Moment hierarchy for the spin-1/2 XY model on the pendant-spin NiAs net, J = (1, 1, 1)

Spins 1/2 with Pauli matrices X, Y, Z sit on the infinite NiAs net with one extra site hanging from every site. Its 3D cell has eight sites (A1, A2, B1, B2, C1, C2, D1, D2), and B1(−1,0,0) is B1 shifted by (−1,0,0) cells. Each cell's 16 bonds form three symmetry classes:
class 1, J₁ = 1: A1–B1, A1–B1(−1,0,0), A1–B1(0,1,0), A1–B2, A1–B2(1,0,0), A1–B2(0,−1,0), A2–B1, A2–B1(−1,0,0), A2–B1(0,1,0), A2–B2(0,0,1), A2–B2(1,0,1), A2–B2(0,−1,1) (making a connected net)
class 2, J₂ = 1: A1–C2, A2–C1 (to the pendant sites, making dimers)
class 3, J₃ = 1: B1–D2, B2–D1 (to the pendant sites, making dimers)
H = Σ J (XᵢXⱼ + YᵢYⱼ) counts each bond once. Bound the ground-state energy per site, e.

Bounds and proved ranges are rounded outwards (lower ends down, upper ends up). Gaps and percentages come from the printed numbers.

Let t₁, t₂, t₃ be the means of ⟨XX + YY⟩ over each class. Then e = 1.5 t₁ + 0.25 t₂ + 0.25 t₃. Averaged over spin rotations about z, a bond has ⟨XX⟩ = ⟨YY⟩ = t/2. Squares give a first bound. Products are symmetrized, so that anticommuting strings cancel, and a string outside H is bounded by ±1.
Call A1 site 0 and B1, B2, B1(−1,0,0), B1(0,1,0), B2(1,0,0), B2(0,−1,0), C2 sites 1 to 7, with T₁ = X₀X₁+X₀X₂+X₀X₃+X₀X₄+X₀X₅+X₀X₆+Y₀Y₁+Y₀Y₂+Y₀Y₃+Y₀Y₄+Y₀Y₅+Y₀Y₆ and T₂ = X₀X₇+Y₀Y₇. For V = 6.1 + 0.5 T₁ + T₂,
  0 ≤ V² = 37.21 + 6.1 T₁ + 12.2 T₂ + 0.25 T₁² + T₁T₂ + T₂².
On average T₁ = 6t₁, T₂ = t₂, T₁² ≤ 84, T₁T₂ ≤ 12 and T₂² ≤ 4, so 36.6 t₁ + 12.2 t₂ ≥ −74.21.
Call B1 site 0 and A1, A2, A1(1,0,0), A1(0,−1,0), A2(1,0,0), A2(0,−1,0), D2 sites 1 to 7, with T₁ = X₀X₁+X₀X₂+X₀X₃+X₀X₄+X₀X₅+X₀X₆+Y₀Y₁+Y₀Y₂+Y₀Y₃+Y₀Y₄+Y₀Y₅+Y₀Y₆ and T₂ = X₀X₇+Y₀Y₇. For V = 6.1 + 0.5 T₁ + T₂,
  0 ≤ V² = 37.21 + 6.1 T₁ + 12.2 T₂ + 0.25 T₁² + T₁T₂ + T₂².
On average T₁ = 6t₁, T₂ = t₃, T₁² ≤ 84, T₁T₂ ≤ 12 and T₂² ≤ 4, so 36.6 t₁ + 12.2 t₃ ≥ −74.21.
Multiplying by 0.02049 and 0.02049 and adding gives e ≥ −3.04113 + R, with the remainder R = 0.00014 t₁ + 0.00003 t₂ + 0.00003 t₃ (rounded away from zero). Since t₁ ≥ −2, t₂ ≥ −2 and t₃ ≥ −2, R ≥ −0.0004. So e ≥ −3.0416.

Any state bounds e from above. These repeat a unit along the given cell vectors, perhaps with commuting or disjoint gates on top, so that interval arithmetic can evaluate them on the infinite lattice.
optimized unit | repeated by | e ≤
eight unentangled spins | (1,0,0) (0,1,0) (0,0,1) | −2 + 10⁻⁶
eight spins with 16 commuting gates exp(−iθSᶻSᶻ), one a bond, in local axes | (1,0,0) (0,1,0) (0,0,1) | −2.1018
one 16-site cluster | (1,2,0) (1,1,−1) (1,0,0) | −2.0693
one 16-site cluster joined by two 4-site gates | (1,2,0) (1,0,0) (0,0,1) | −2.0907

The matrix ⟨P†Q⟩ over any list of operators is positive semidefinite in every state. A ground state averaged over symmetries keeps its energy, so entries can be equated under translations and 24 point operations, and many vanish or coincide by spin symmetries and time reversal. Optimizing over the remaining entries, or moments, is a semidefinite program, whose dual certificate is verified in interval arithmetic. Lists are centred on A1, B1, C1 and D1, with 1 included, and reach is the sum of an operator's sites' distances from the centre, in bonds. For example, with A1, B1, C2, B2 as sites 0 to 3, the matrix's real part includes
P \ Q | X₀ | X₁ | X₂ | iZ₀Y₂ | iZ₀Y₃
X₀ | 1 | (1/2)t₁ | (1/2)t₂ | (1/2)t₂ | (1/2)t₁
X₁ | (1/2)t₁ | 1 | ⟨X₁X₂⟩ | 0 | 0
X₂ | (1/2)t₂ | ⟨X₁X₂⟩ | 1 | −⟨Z₀Z₂⟩ | 0
iZ₀Y₂ | (1/2)t₂ | 0 | −⟨Z₀Z₂⟩ | 1 | ⟨X₁X₂⟩
iZ₀Y₃ | (1/2)t₁ | 0 | 0 | ⟨X₁X₂⟩ | 1

rung | operators added (how many at each centre) | moments | e ≥ | relative gap to −2.1018 | uncertified t₁, t₂, t₃ | seconds
1 | X, Y, Z to reach 1 (24+24+6+6); H's own bond strings to reach 1 (14+14+2+2) | 22 | −2.8285 | 35% | −1.41, −1.41, −1.41 | <0.1
2 | X, Y, Z to reach 3 (288+276+102+96) | 326 | −2.8285 | 35% | −1.41, −1.41, −1.41 | 0.5
3 | other Pauli strings on bonds to reach 1 (49+49+7+7) | 326 | −2.1808 | 3.8% | −1.05, −1.20, −1.20 | 0.7
4 | products of spins two steps apart to reach 2 (423+405+54+54) | 1389 | −2.1411 | 1.9% | −1.03, −1.18, −1.18 | 5
5 | X, Y, Z to reach 4 (636+624+288+276) | 1771 | −2.1342 | 1.5% | −1.03, −1.17, −1.17 | 11

Starting from rung 4's −2.1411, each group of operators is either dropped or extended by one shell, and the extensions' gains were used to choose rung 5:
operators | e ≥ if dropped | next reach (how many) | moments | e ≥ if extended
X, Y, Z | −2.1573 | 4 (636+624+288+276) | 1771 | −2.1342
H's own bond strings | −2.1411 | 3 (86+86+14+14) | 2093 | −2.1411
other Pauli strings on bonds | −2.1534 | not run | – | –
products of spins two steps apart | −2.1808 | not run | – | –
Dropping products of spins two steps apart costs most, 0.0397 or 101% of that rung's gap. Of the extensions that were run, that of X, Y, Z gains most, 0.0069 or 18% of that rung's gap. Adding other Pauli strings on bonds gained 0.6477 at first, but only 0.0123 of that is lost by dropping them now.

Rung 5 raises the −3.0416 worked out above to −2.1342, with a separate certificate that isn't printed. So −2.1342 ≤ e ≤ −2.1018, which is 0.1018 to 0.1342 below the unentangled state's −2. Quantum Monte Carlo on 1152 sites at temperature 1/10 gives an uncertified −2.1131 ± 0.0006, 65% of the way from the lower bound to the upper. Minimizing and maximizing a mean under rung 4 and e ≤ −2.1018 bounds it too.
symmetry-averaged mean | rung 5, uncertified | best trial state | proved range
t₁ | −1.032 | −1.020 | −1.070 to −0.948
t₂ | −1.173 | −1.152 | −1.402 to −0.917
t₃ | −1.172 | −1.134 | −1.401 to −0.919
XX on A1–A2 (2 steps) | 0.477 | not run | 0.346 to 0.563
XX on A1–A1(1,0,0) (2 steps) | 0.471 | not run | 0.372 to 0.527
XX on A1–C1 (3 steps) | −0.484 | not run | −0.610 to −0.276
XX on A1–B1(1,1,0) (3 steps) | −0.466 | not run | not run
XX on A1–D1(1,1,0) (4 steps) | 0.483 | not run | not run

At other values of J₂, rung 4 and a state with commuting gates, its repeating unit and angles chosen afresh for each row, give these bounds, beside the rung's uncertified means:
J₂ | e ≥ | e ≤ | relative gap | t₁ | t₂ | t₃ | XX on A1–A2
0.25 | −1.9336 | −1.9002 | 1.8% | −1.05 | −1.03 | −1.16 | 0.49
0.5 | −1.9996 | −1.9649 | 1.8% | −1.05 | −1.08 | −1.17 | 0.49
0.75 | −2.0688 | −2.0321 | 1.8% | −1.04 | −1.13 | −1.17 | 0.49
1.25 | −2.2162 | −2.1751 | 1.9% | −1.02 | −1.22 | −1.19 | 0.47
1.5 | −2.2940 | −2.2510 | 1.9% | −1.01 | −1.26 | −1.20 | 0.46
2 | −2.4564 | −2.4101 | 1.9% | −0.99 | −1.33 | −1.21 | 0.44